The bottom of a frustrated band on an infinite decorated chain of four sites per cell

The operator cᵢ† puts a particle on site i. H is the sum of h over all shifts of the site numbers by multiples of 4. Enclose the lowest one-particle energy E₀ for
  (a) h = (c₁†c₂ − c₁†c₆ − c₂†c₄ − c₂†c₇ − c₃†c₄ + c₄†c₇ + h.c.) + c₁†c₁ + 2c₂†c₂ + c₃†c₃ + 2c₄†c₄
  (b) h = (2c₁†c₂ − c₁†c₆ + 2c₂†c₄ − c₂†c₇ − c₃†c₄ − c₄†c₇ + h.c.) + c₃†c₃ + 2c₄†c₄
  (c) h = (−c₁†c₂ − c₁†c₆ + c₂†c₄ + c₂†c₇ + c₃†c₄ − c₄†c₇ + h.c.) + c₁†c₁ + 2c₂†c₂ + c₃†c₃ + 2c₄†c₄
  (d) h = (c₁†c₂ + 2c₁†c₆ + c₂†c₄ + c₂†c₇ + c₃†c₄ + c₄†c₇ + h.c.) + c₁†c₁ − c₂†c₂ − c₃†c₃ − c₄†c₄

Bounds are rounded outwards (lower ones down, upper ones up). Percentages come from the rounded numbers as printed.

(a) For amplitudes that gain a phase z = exp(ik) per cell, H becomes
  [1, 1 − z, 0, 0]
  [1 − z⁻¹, 2, −z, −1]
  [0, −z⁻¹, 1, −1 + z⁻¹]
  [0, −1, −1 + z, 2]
Making every hopping negative can only lower E₀, as replacing ψ by |ψ| shows. The least ratio Hψ/ψ of any positive ψ is then a lower bound (Barta). With all hoppings negative and z = 1, (5, 6, 6, 5) goes to (−7, −9, −10, −8), so E₀ ≥ −5/3 ≥ −1.67.

With the true signs, and x = cos k in [−1, 1], the leading minors of H + 0.8 are
  1.8
  2x + 3.04 ≥ 1.04, least at x = −1
  3.6x + 3.672 ≥ 0.072, least at x = −1
  4x² + 8.56x + 4.5616 ≥ 0.0016, least at x = −1
The last is never negative and the others are positive, so by Sylvester's criterion E₀ ≥ −0.8. But det(H + 0.7) = 4x² + 6.96x + 2.6281 is −0.3959 at x = −0.9, so a level lies below −0.7.

Hence −0.8 ≤ E₀ ≤ −0.7, a gap of 4.5% of the upper bound's depth below the spectrum's mean (at 3/2). Numerically (uncertified) E₀ ≈ −0.7997, so the upper bound has over 99% of the slack.

(b) Now H(z) is
  [0, 2 − z, 0, 0]
  [2 − z⁻¹, 0, −z, 2]
  [0, −z⁻¹, 1, −1 − z⁻¹]
  [0, 2, −1 − z, 2]
With all hoppings negative and z = 1, (7, 9, 4, 5) goes to (−27, −35, −15, −16), so E₀ ≥ −35/9 ≥ −3.89.

With the true signs, the leading minors of H + 3.6 are
  3.6
  4x + 7.96 ≥ 3.96, least at x = −1
  18.4x + 33.016 ≥ 14.616, least at x = −1
  −8x² + 93.52x + 117.1296 ≥ 15.6096, least at x = −1
So E₀ ≥ −3.6. But det(H + 3.5) = −8x² + 90.5x + 96.6875 is −1.8125 at x = −1, so a level lies below −3.5.

Hence −3.6 ≤ E₀ ≤ −3.5, a gap of 2.4% of the upper bound's depth below the spectrum's mean (at 3/4). Numerically E₀ ≈ −3.5109, so the lower bound has 89% of the slack.

(c) Now H(z) is
  [1, −1 − z, 0, 0]
  [−1 − z⁻¹, 2, z, 1]
  [0, z⁻¹, 1, 1 − z⁻¹]
  [0, 1, 1 − z, 2]
With all hoppings negative and z = 1, (5, 6, 6, 5) goes to (−7, −9, −10, −8), so E₀ ≥ −5/3 ≥ −1.67.

With the true signs, the leading minors of H + 1.2 are
  2.2
  −2x + 5.04 ≥ 3.04, least at x = 1
  −4.4x + 8.888 ≥ 4.488, least at x = 1
  −4x² + 4.4x + 9.1216 ≥ 0.7216, least at x = −1
So E₀ ≥ −1.2. But det(H + 1.1) = −4x² + 4.2x + 5.2201 is −2.9799 at x = −1, so a level lies below −1.1.

Hence −1.2 ≤ E₀ ≤ −1.1, a gap of 3.8% of the upper bound's depth below the spectrum's mean (at 3/2). Numerically E₀ ≈ −1.1819, so the upper bound has 82% of the slack.

(d) Now H(z) is
  [1, 1 + 2z, 0, 0]
  [1 + 2z⁻¹, −1, z, 1]
  [0, z⁻¹, −1, 1 + z⁻¹]
  [0, 1, 1 + z, −1]
With all hoppings negative and z = 1, (5, 8, 6, 6) goes to (−19, −35, −26, −26), so E₀ ≥ −35/8 ≥ −4.38.

With the true signs, the leading minors of H + 3.5 are
  4.5
  −4x + 6.25 ≥ 2.25, least at x = 1
  −10x + 11.125 ≥ 1.125, least at x = 1
  8x² − 20.5x + 13.0625 ≥ 0.5625, least at x = 1
So E₀ ≥ −3.5. But det(H + 3.4) = 8x² − 17.36x + 8.5856 is −0.7744 at x = 1, so a level lies below −3.4.

Hence −3.5 ≤ E₀ ≤ −3.4, a gap of 3.4% of the upper bound's depth below the spectrum's mean (at −1/2). Numerically E₀ ≈ −3.4641, so the upper bound has 64% of the slack.